H, 0.2 bohr off the centre of a cavity of radius 1: a two-sided bound from Temple's inequality, and the terms that raise the lower bound

An electron moves at distance a from a nucleus A of charge 1, fixed on the z axis at z = −0.1. Its distance from the point B on that axis at z = 0.1 is b, and a hard wall confines it to b ≤ 1. E is the ground-state energy. In atomic units
  H = −∇²/2 + V, with V = −1/a.
The task is to bound E from both sides, without a basis set. Proved bounds are rounded outwards at each step, starting from unrounded values. The window and the final percentages come from the printed energies, and a number after “at most” is rounded up.

The configurations are |a − b| ≤ 0.2 ≤ a + b with b ≤ 1. Let c = (a² + b² − 0.04)/(2ab), the cosine of the angle between the directions to A and B. The lowest state is unique and has no nodes, so it is a function of a and b. With Δ = ∇²,
  |∇a|² = 1, |∇b|² = 1, ∇a·∇b = c, Δa = 2/a, Δb = 2/b.

Let E₁ be the next level among states of this form, or the start of their continuum if there is none. On these states (H − E)(H − E₁) ≥ 0, as no level lies between. For a trial state with mean ⟨H⟩ < E₁ and variance σ² = ⟨H²⟩ − ⟨H⟩², that gives
  ⟨H⟩ − σ²/(E₁ − ⟨H⟩) ≤ E ≤ ⟨H⟩ (Temple's inequality).
E₁ may be replaced by a proved lower bound that is still above ⟨H⟩, but not by a variational estimate, which is too high. So first bound E₁ from below.

Share the kinetic energy between K = −κ∇²/2 − 1/a and L = −η²∇²/2, with κ + η² = 1.
Take K first, without the wall. This is hydrogen-like, with levels −1/(2κn²), and among all states with this angular momentum about the axis there is one with n = 1 below those with n = 2. So its two lowest levels are at least K₀ = −1/(2κ) and K₁ = −1/(8κ).
Now take L. The kinetic energy's levels are η²j²/2, where for the two lowest of this symmetry j is the first zero of the Bessel function of order 1/2 (j² > 9.86) or 3/2 (j² > 20.19). So its two lowest levels are at least L₀ = 4.93η² and L₁ = 10.09η².
By Weyl's inequality, E₁ is at least K₁ + L₀ and at least K₀ + L₁. Scan η from 0 to 0.95 in steps of 0.05. Some of the results, including the best, are:
  η | K₁ + L₀ | K₀ + L₁
  0 | −0.13 | −0.50
  0.3 | 0.30 | 0.35
  0.6 | 1.57 | 2.85
  0.9 | 3.33 | 5.54
The best is η = 0.9, which proves E₁ ≥ 5.54.

So use E₁ ≥ 5.54. Now take ψ = wP exp(−S), where w = 1 − b² vanishes on the wall. For any function g,
  H(g exp(−S)) = (Wg + ∇S·∇g − Δg/2) exp(−S), with W = V + ΔS/2 − |∇S|²/2.
The variance is the mean square of Hψ/ψ − ⟨H⟩, the deviation of the local energy. Each round shows how much of it lies in a few regions, but chooses its term by scanning a fixed list of 12 terms for P and 2 for S. A constant in a denominator is tried at two values, and the better is used. Terms are ranked by the lower bound that they give. The best term, one of the next four, the one with the lowest ⟨H⟩ and a few drawn at random are shortlisted and optimized more thoroughly, and the best of them is kept. A large variational calculation, which is no part of the proof, is done first to set the regions and the constants, to measure gains and to judge when to stop.
The tables below are only computed. Those of the shortlists use unrounded values, and leave out near-ties with the best. For each state that is kept, P is optimized again after S is rounded, and ⟨H⟩ and σ² are enclosed by quadrature with rigorous error bounds.

Start with S = 1.14a and P = 1.
Then ⟨H⟩ ≈ 2.4799 and σ² ≤ 0.334. Temple's correction is at most 0.334/3.06 ≤ 0.110, which proves 2.369 ≤ E ≤ 2.480.

Round 1. The variance in a few regions, which may overlap, is:
  region | probability | share of σ² | mean deviation there
  a < 0.21 | 8% | 28% | 0.8
  a > 0.78 | 8% | 52% | 0.5
  b > 0.74 | 9% | 59% | 0.8
With all the parameters optimized again for each shortlisted term:
  term | its coefficient | ⟨H⟩ | σ² | lower bound
  1/(1 + a) in P | −0.34 | 2.479832 | 0.127 | 2.4382
  a² in P | −0.20 | 2.477414 | 0.0508 | 2.4608
  b² in P | −0.21 | 2.474100 | 0.0221 | 2.46688
  a²b² in P | −0.12 | 2.474907 | 0.0407 | 2.4616
  ab² in P | −0.16 | 2.473843 | 0.00992 | 2.47061
Keep ab² in P. Rounded, S = a and P = 1 − 0.154ab².
Then ⟨H⟩ ≈ 2.473863 and σ² ≤ 0.0101. Temple's correction is at most 0.0101/3.06 ≤ 0.00331, which proves 2.47055 ≤ E ≤ 2.47387.

Round 2. The variance in a few regions, which may overlap, is:
  region | probability | share of σ² | mean deviation there
  a < 0.21 | 8% | 12% | 0.07
  a > 0.78 | 8% | 46% | −0.06
  b > 0.74 | 8% | 66% | 0.08
With all the parameters optimized again for each shortlisted term:
  term | its coefficient | ⟨H⟩ | σ² | lower bound
  a³ in P | 0.080 | 2.473350 | 0.00289 | 2.47241
  a²b² in P | 0.083 | 2.473570 | 0.00347 | 2.47244
  a⁴ in P | 0.045 | 2.473413 | 0.00196 | 2.47277
  ab⁴ in P | 0.026 | 2.473820 | 0.00832 | 2.47111
  b²/(1 + a) in P | −0.055 | 2.473623 | 0.00828 | 2.47092
Keep a⁴ in P, although a³ in P gives a lower ⟨H⟩. Rounded, S = 0.984a and P = 1 − 0.213ab² + 0.045a⁴.
Then ⟨H⟩ ≈ 2.4734106 and σ² ≤ 0.00196. Temple's correction is at most 0.00196/3.06 ≤ 6.41×10⁻⁴, which proves 2.472769 ≤ E ≤ 2.473411.
In one more round, the best term closes less than a fifth of the gap from the last table's best bound to the large calculation's E, so stop here.

The window is 6.4×10⁻⁴ wide. The large variational calculation gives E ≈ 2.473232 and E₁ ≤ 8.16 (computed). So 72% of the window lies below E, and a better bound on E₁ could cut Temple's correction by at most 47%.